One hole at infinite repulsion on a graph of six sites and nine bonds

Five electrons, at most one to a site, move with the hopping T for each spin, whose one-particle matrix is also called T. For this Hamiltonian H, enclose the lowest eigenvalue E₀, and compare it with the fully polarized states, for
  (a) T = (2c₁†c₂ + 3c₁†c₃ + 3c₂†c₄ + 2c₃†c₄ + 3c₃†c₅ + 3c₃†c₆ + c₄†c₅ + c₄†c₆ + c₅†c₆ + h.c.)
  (b) T = (c₁†c₂ + 2c₁†c₃ + 2c₂†c₄ + 3c₃†c₄ + 2c₃†c₅ + 2c₃†c₆ + 2c₄†c₅ + 2c₄†c₆ + 3c₅†c₆ + h.c.)
  (c) T = (2c₁†c₂ + 2c₁†c₃ + 2c₂†c₄ + 2c₃†c₄ + c₃†c₅ + c₃†c₆ + c₄†c₅ + c₄†c₆ + 2c₅†c₆ + h.c.)
  (d) T = (3c₁†c₂ + 3c₁†c₃ + 2c₂†c₄ + 3c₃†c₄ + 3c₃†c₅ + 3c₃†c₆ + c₄†c₅ + 3c₄†c₆ + 2c₅†c₆ + h.c.)

Bounds are rounded outwards (lower ones down, upper ones up). Percentages come from the rounded numbers as printed.

(a) Split a state by the hole's site. Each hop maps one part unitarily onto another, so by Cauchy–Schwarz the energy is at least that of one particle whose amplitudes are the parts' norms, with every hopping negative (Nagaoka). For a positive vector, the least ratio of image to vector bounds that matrix from below. The negative hoppings map (11, 9, 19, 13, 12, 12) to (−75, −61, −131, −89, −82, −82), so E₀ ≥ −131/19 ≥ −6.8948.

Among polarized electrons the hole moves with −T. Here −T already has only negative hoppings, so a polarized state is a ground state. The amplitudes (5, 4, 9, 6, 6, 6) go to (−35, −28, −63, −42, −39, −39), and ⟨H⟩ = −1574/230 = −787/115 ≤ −6.8434.

Hence −6.8948 ≤ E₀ ≤ −6.8434, a gap of 0.75% of the trial energy's depth below the spectrum's mean (at 0). Numerically (uncertified) E₀ ≈ −6.8512, so the lower bound has 85% of the slack.

(b) The negative hoppings map (8, 8, 25, 25, 23, 23) to (−58, −58, −183, −183, −169, −169), so E₀ ≥ −169/23 ≥ −7.3479.

Here −T already has only negative hoppings, so a polarized state is a ground state. The amplitudes (3, 3, 9, 9, 8, 8) go to (−21, −21, −65, −65, −60, −60), and ⟨H⟩ = −2256/308 = −564/77 ≤ −7.3246.

Hence −7.3479 ≤ E₀ ≤ −7.3246, a gap of 0.32% of the trial energy's depth below the spectrum's mean (at 0). Numerically E₀ ≈ −7.3285, so the lower bound has 83% of the slack.

(c) The negative hoppings map (12, 12, 17, 17, 12, 12) to (−58, −58, −82, −82, −58, −58), so E₀ ≥ −29/6 ≥ −4.8334.

Here −T already has only negative hoppings, so a polarized state is a ground state. The amplitudes (5, 5, 7, 7, 5, 5) go to (−24, −24, −34, −34, −24, −24), and ⟨H⟩ = −956/198 = −478/99 ≤ −4.8282.

Hence −4.8334 ≤ E₀ ≤ −4.8282, a gap of 0.11% of the trial energy's depth below the spectrum's mean (at 0). Numerically E₀ ≈ −4.82843, so the lower bound has 96% of the slack.

(d) The negative hoppings map (8, 6, 16, 13, 11, 13) to (−66, −50, −135, −110, −87, −109), so E₀ ≥ −110/13 ≥ −8.4616.

Here −T already has only negative hoppings, so a polarized state is a ground state. The amplitudes (3, 2, 6, 5, 4, 5) go to (−24, −19, −51, −41, −33, −41), and ⟨H⟩ = −958/115 ≤ −8.3304.

Hence −8.4616 ≤ E₀ ≤ −8.3304, a gap of 1.6% of the trial energy's depth below the spectrum's mean (at 0). Numerically E₀ ≈ −8.3372, so the lower bound has 95% of the slack.